A two-dimensional donor in a disc with a magnetic field and a Robin wall: local-energy bounds

In effective atomic units, H = ½(−i∇ + A)² − 1/r acts in the 2D continuum region r < 2, with ∂ψ/∂r = −½ψ at r = 2. The vector potential A_φ = 0.25r describes a uniform field B = 0.5. States go as e^(imφ). Bound E, the second level with m = 1, from both sides. Levels are counted within that sector.

Bounds are rounded outwards (lower ones down, upper ones up). Gaps come from the printed numbers.

Here ½(m/r + A_φ)² = 0.5/r² + 0.25 + 0.03125r².

Put r = 2x and write the radial function as r f(x). On 0 < x < 1,
  Hf = [−x f″ − 3f′ − (4 − 2x − x³)f]/(8x).
The boundary condition is f′(1) = −2f(1). Any such f with one simple node and a bounded local energy e = Hf/f is the second eigenfunction of H − e, with eigenvalue 0, so E lies between the extremes of e. The node is put at x = 2/3. For e to stay finite, f needs f′(0) = −(4/3)f(0) (the cusp) and f″(2/3) = −(9/2)f′(2/3).

Degree 4 allows:
  f = (2 − 3x)(6 + x − 12x² + 6x³) = 12 − 16x − 27x² + 48x³ − 18x⁴,
  f′ = −16 − 54x + 144x² − 72x³,
  f″ = −54 + 288x − 216x²,
  8x·Hf = 304x − 644x² + 198x³ + 152x⁴ − 63x⁵ + 48x⁶ − 18x⁷,
  e = (152 − 94x − 42x² + 13x³ − 12x⁴ + 6x⁵)/(48 + 8x − 96x² + 48x³).
Expand both polynomials in x^j(1 − x)^(5 − j):
j | numerator | denominator | ratio
0 | 152 | 48 | 3.167
1 | 666 | 248 | 2.685
2 | 1102 | 416 | 2.649
3 | 843 | 288 | 2.927
4 | 272 | 80 | 3.400
5 | 23 | 8 | 2.875
The denominators are positive, so f has no other zero and e is a weighted mean of the ratios. Rows 2 and 4 prove 2.649 ≤ E ≤ 3.400. Subdivision sharpens that to 2.781 ≤ E ≤ 3.167, with e least near x = 0.38.

The next level in the sector is Δ ≈ 5.33 higher. Polynomials that share a numerical solution's node, near x = 0.6581, are fitted to flatten e about its energy. Checked exactly, they give:
degree | lower | upper | gap/Δ | seconds
6 | 2.891 | 2.915 | 0.0045 | 0.01
8 | 2.89866 | 2.89957 | 1.7e-4 | 0.02
10 | 2.899088 | 2.899106 | 3.4e-6 | 0.03
12 | 2.89909694 | 2.89909720 | 4.9e-8 | 0.04

At E ≈ 2.899 the eigenfunction's series begins 1 − 1.33x − 1.98x² + 2.41x³ + 1.39x⁴, and f/12 begins 1 − 1.33x − 2.25x² + 4x³ − 1.5x⁴. The printed f of degree 4 has ⟨r⟩ ≈ 1.097, against 1.119 for the eigenfunction (both uncertified). Its bounds are 0.072 Δ apart, while its mean energy is only 5.7e-4 Δ below E (from unrounded values). With the node held at 2/3, the fit of degree 12 gives only 2.78 ≤ E ≤ 3.10, a gap of 0.060 Δ.

Local-energy bounds on the same level with ∂ψ/∂r = −σψ at r = 2:
σ | lower | upper
0 | 2.6280 | 2.6281
0.5 | 2.8990 | 2.8991
5 | 4.2100 | 4.2101
∞ (ψ = 0) | 5.1043 | 5.1044